A ladder of bounds on the lowest ¹A′, ³A′ and ³A″ levels of BeH₂⁴⁺ (triangle with sides R and 3R/2 at 90°, R = 1.25 bohr)

Two electrons move in the continuum around fixed nuclei: Be is a distance R from H(1) and H(2) is 3R/2 from it, at an angle of 90°, where R = 1.25. In atomic units Ĥ = h₁ + h₂ + 1/r₁₂, with h = −∇²/2 − 4/r_Be − 1/r_H(1) − 1/r_H(2). Energies omit the nuclear repulsion, 4/1.25 + 1/1.875 + 4/2.2535 ≈ 5.508. The point group is Cs, with Be at (0.52, 0, 0), H(1) at (−0.48, −0.75, 0) and H(2) at (−1.60, 0.75, 0). In each of the sectors ¹A′ (totally symmetric), ³A′ and ³A″ (transforming like z), the levels are E₀ ≤ E₁ ≤ …, with each multiplet counted once. Enclose E₀.

Bounds are rounded outwards (lower ones and ρ down, upper ones up). Percentage gaps come from the printed numbers.

The simplest bound unites the centres. With the hydrogen-like g_A = −∇²/2 − 6/r_A, h = (2/3)g_Be + (1/6)g_H(1) + (1/6)g_H(2), so dropping the repulsion and filling each g's shells gives at least −36 for singlets (1s²) and −22.5 for triplets (1s 2s). The states of h below −1.37 are counted by the eigenvalues above 1 of its Birman–Schwinger kernel. Expanding that in 1518 Sturmians, with a bound on the rest, shows that eigenvalue number 15 is at most 0.96, so there are only 14: 10×a′ + 4×a″. Gaussian orbitals |i⟩ approximate those, and 11×a′ + 4×a″ more allow for correlation. Bounds on their residuals prove h ≥ Σ eᵢ|i⟩⟨i| − 1.37(1 − P), where P projects on all 29. These are the main ones used below, with their radius about the centre of charge, their mean inverse distance from each kind of centre (which shows where they sit) and their e:

orbital | √⟨r²⟩ | ⟨1/r_Be⟩ | ⟨1/r_H(1)⟩ | ⟨1/r_H(2)⟩ | e
1a′ | 0.668 | 4.00 | 0.81 | 0.45 | −9.259
2a′ | 1.13 | 1.03 | 1.45 | 0.60 | −3.810
3a′ | 1.33 | 0.99 | 0.74 | 0.60 | −3.201
1a″ | 1.31 | 1.05 | 0.71 | 0.44 | −3.096
4a′ | 1.7 | 1.06 | 0.53 | 0.36 | −2.852
5a′ | 2.0 | 0.64 | 0.59 | 1.16 | −2.322
2a″ | 2.1 | 0.58 | 0.57 | 0.52 | −1.858
3a″ | 2.2 | 0.54 | 0.52 | 0.41 | −1.721
4a″ | 2.8 | 0.52 | 0.41 | 0.30 | −1.549

¹A′ has 21·22/2 (a′⊗a′) + 8·9/2 (a″⊗a″) = 267 configurations. ³A′ has 21·20/2 (a′⊗a′) + 8·7/2 (a″⊗a″) = 238 configurations. ³A″ has 21·8 (a′⊗a″) = 168 configurations. Without repulsion a configuration has its bare energy, the sum of its e. A state with an electron outside P is only known to lie above −9.259 − 1.37 = −10.629, a ceiling on every bound from these orbitals. Bazley's projection restores part of the repulsion: by Cauchy–Schwarz, 1/r₁₂ is at least the operator that is (Q r₁₂ Q)⁻¹ on a set Q of configurations and 0 elsewhere, so that replacement lowers every level.

Alone in Q, a configuration is lifted by 1/⟨r₁₂⟩, which is less than its true ⟨1/r₁₂⟩, while the others stay at their bare energies. The lowest few are:

sector | configuration | bare | ⟨r₁₂⟩ | bare + 1/⟨r₁₂⟩ | ⟨1/r₁₂⟩
¹A′ | (1a′)² | −9.259 − 9.259 = −18.518 | 0.5475 | −16.69 | 2.50
¹A′ | 1a′ 2a′ | −9.259 − 3.810 = −13.069 | 1.293 | −12.30 | 1.03
¹A′ | 1a′ 3a′ | −9.259 − 3.201 = −12.460 | 1.290 | −11.68 | 1.03
¹A′ | 1a′ 4a′ | −9.259 − 2.852 = −12.111 | 1.365 | −11.38 | 1.02
³A′ | 1a′ 2a′ | −9.259 − 3.810 = −13.069 | 1.351 | −12.33 | 0.869
³A′ | 1a′ 3a′ | −9.259 − 3.201 = −12.460 | 1.355 | −11.72 | 0.896
³A′ | 1a′ 4a′ | −9.259 − 2.852 = −12.111 | 1.407 | −11.40 | 0.850
³A′ | 1a′ 5a′ | −9.259 − 2.322 = −11.581 | 2.162 | −11.12 | 0.579
³A″ | 1a′ 1a″ | −9.259 − 3.096 = −12.355 | 1.272 | −11.57 | 0.945
³A″ | 1a′ 2a″ | −9.259 − 1.858 = −11.117 | 2.169 | −10.66 | 0.558
³A″ | 1a′ 3a″ | −9.259 − 1.721 = −10.980 | 2.155 | −10.52 | 0.538
³A″ | 1a′ 4a″ | −9.259 − 1.549 = −10.808 | 2.584 | −10.42 | 0.489

With Q made of all configurations of the lowest orbitals (13 s in all), each sector's first two levels are bounded as follows:

orbitals | size of Q in ¹A′ | E₀ ≥ | E₁ ≥ | size of Q in ³A′ | E₀ ≥ | E₁ ≥ | size of Q in ³A″ | E₀ ≥ | E₁ ≥
1 | 1 | −16.692 | −13.069 | 0 | −13.069 | −12.460 | 0 | −12.355 | −11.117
2 | 3 | −16.666 | −12.460 | 1 | −12.460 | −12.329 | 0 | −12.355 | −11.117
3 | 6 | −16.664 | −12.275 | 3 | −12.329 | −12.111 | 0 | −12.355 | −11.117
4 | 7 | −16.662 | −12.274 | 3 | −12.329 | −12.111 | 3 | −11.568 | −11.117
6 | 16 | −16.623 | −12.259 | 10 | −12.315 | −11.709 | 5 | −11.564 | −11.117
9 | 31 | −16.617 | −12.240 | 22 | −12.301 | −11.706 | 14 | −11.555 | −10.980
14 | 65 | −16.607 | −12.235 | 51 | −12.298 | −11.690 | 40 | −11.537 | −10.640
21 | 141 | −16.563 | −12.202 | 120 | −12.276 | −11.671 | 90 | −11.511 | ceiling
29 | 267 | −16.328 | −12.154 | 238 | −12.253 | −11.647 | 168 | −11.483 | ceiling

For a normalized ψ of K symmetrized correlated Gaussians, λ = ⟨Ĥ⟩ is an upper bound and r = (Ĥ − λ)ψ is the residual. If λ < ρ ≤ E₁, then (Ĥ − E₀)(Ĥ − ρ) ≥ 0, which gives Temple's E₀ ≥ λ − ‖r‖²/(ρ − λ). Even with half its kinetic energy, h is certified to stay above −18.5. So with T the electrons' kinetic energy and any s > 0, Ĥ + c ≥ (T + s)/2 for c = 37 + s/2. Dividing the product by Ĥ + c discounts the residual's short wavelengths, and gives the weighted bound E₀ ≥ λ − μ(ρ + c)/(ρ − λ) for a certified μ ≥ 2⟨r|(T + s)⁻¹|r⟩. Both norms are rounded up far enough to cover the rounding of λ.

¹A′ has ρ = −12.154, s = 10 and c = 42:

K | λ | ‖r‖² | μ | Temple's bound | weighted bound | seconds
2 | −15.818 | 119 | 0.713 | −48.3 | −21.626 | 0.1
4 | −16.080 | 74.9 | 0.178 | −35.2 | −17.434 | 0.2
8 | −16.148 | 39.5 | 0.0273 | −26.04 | −16.353 | 0.3
16 | −16.1586 | 17.6 | 0.00375 | −20.56 | −16.1866 | 0.7
32 | −16.16020 | 6.44 | 0.000433 | −17.77 | −16.16343 | 1.6
64 | −16.160371 | 2.58 | 3.49×10⁻⁵ | −16.805 | −16.160631 | 4.2
128 | −16.1603830 | 1.39 | 4.15×10⁻⁶ | −16.508 | −16.1604140 | 12

In the last row ρ − λ = 4.0063830, so the weighted bound subtracts 4.15×10⁻⁶·29.846/4.0063830 ≤ 0.0000310.

³A′ has ρ = −11.647, s = 10 and c = 42:

K | λ | ‖r‖² | μ | Temple's bound | weighted bound | seconds
4 | −12.068 | 54.6 | 0.196 | −141.8 | −26.200 | 0.1
8 | −12.174 | 39.6 | 0.0858 | −87.4 | −17.116 | 0.3
16 | −12.220 | 23.6 | 0.0289 | −53.5 | −13.751 | 0.6
32 | −12.234 | 11.4 | 0.00501 | −31.7 | −12.494 | 1.3
64 | −12.2366 | 5.11 | 0.000693 | −20.91 | −12.2723 | 3.6
128 | −12.23692 | 2.17 | 8.07×10⁻⁵ | −15.92 | −12.24108 | 11
256 | −12.236952 | 1.15 | 1.22×10⁻⁵ | −14.19 | −12.237580 | 40

In the last row ρ − λ = 0.589952, so the weighted bound subtracts 1.22×10⁻⁵·30.353/0.589952 ≤ 0.000628.

³A″ has ρ = −10.629, s = 10 and c = 42:

K | λ | ‖r‖² | μ | Temple's bound | weighted bound | seconds
4 | −11.377 | 51.8 | 0.152 | −80.7 | −17.752 | 0.2
8 | −11.448 | 28.5 | 0.0281 | −46.3 | −12.525 | 0.5
16 | −11.461 | 14.1 | 0.00654 | −28.5 | −11.708 | 1.1
32 | −11.4648 | 7.35 | 0.00124 | −20.26 | −11.5114 | 2.4
64 | −11.46533 | 3.50 | 0.000232 | −15.66 | −11.47404 | 6.3
128 | −11.46541 | 1.50 | 6.04×10⁻⁵ | −13.26 | −11.46768 | 18
256 | −11.465435 | 1.25 | 1.74×10⁻⁵ | −12.96 | −11.466088 | 77

In the last row ρ − λ = 0.836435, so the weighted bound subtracts 1.74×10⁻⁵·31.371/0.836435 ≤ 0.000653.

Here are the lower bounds together. In brackets is each one's gap to the best upper bound, relative to the ionization energy (the ion's ground energy, from a separate trial function, less this level's upper bound: −9.249 + 16.160 = 6.911 for ¹A′, −9.249 + 12.236 = 2.987 for ³A′, −9.249 + 11.465 = 2.216 for ³A″).

method | ¹A′ | ³A′ | ³A″
united centres | −36 (287%) | −22.5 (344%) | −22.5 (498%)
bare | −18.518 (34%) | −13.069 (28%) | −12.355 (40%)
Bazley, one configuration | −16.692 (7.7%) | −12.460 (7.5%) | −11.570 (4.7%)
Bazley, 29 orbitals | −16.328 (2.4%) | −12.253 (0.54%) | −11.483 (0.79%)
Temple | −16.508 (5.0%) | −14.19 (65%) | −12.96 (67%)
weighted | −16.1604140 (0.00045%) | −12.237580 (0.021%) | −11.466088 (0.029%)
E₀ ∈ | [−16.1604140, −16.1603830] | [−12.237580, −12.236952] | [−11.466088, −11.465435]

³A′ − ¹A′ is in [3.9228030, 3.9234620], and the first row whose bound on ³A′ proves that order is "bare". ³A″ − ¹A′ is in [4.6942950, 4.6949790], and the first row whose bound on ³A″ proves that order is "bare". Adding at least 5.508 for the centres puts ¹A′ above −10.653, at least 2.944 above separated ground-state Be²⁺ + H⁺ + H⁺ (at most −(4 − 5/16)² ≤ −13.597, by a screened 1s² trial function). Adding at least 5.508 for the centres puts ³A′ above −6.730, at least 1.770 above separated ground-state Be³⁺ + H + H⁺ (−8 − 1/2 = −8.5). The lowest triplet is ³A′, as the same methods give ³A″ ≥ −11.466088. The last trial functions have these means, which are not bounds (Σ runs over the electrons, and equivalent centres are averaged):

state | kinetic energy | r₁₂ | 1/r₁₂ | Σ1/r_Be | Σ1/r_H(1) | Σ1/r_H(2)
¹A′ | 13.610 | 0.621 | 2.184 | 7.357 | 1.632 | 0.894
³A′ | 9.808 | 1.51 | 0.775 | 4.884 | 2.184 | 1.100
³A″ | 9.486 | 1.48 | 0.813 | 4.848 | 1.485 | 0.888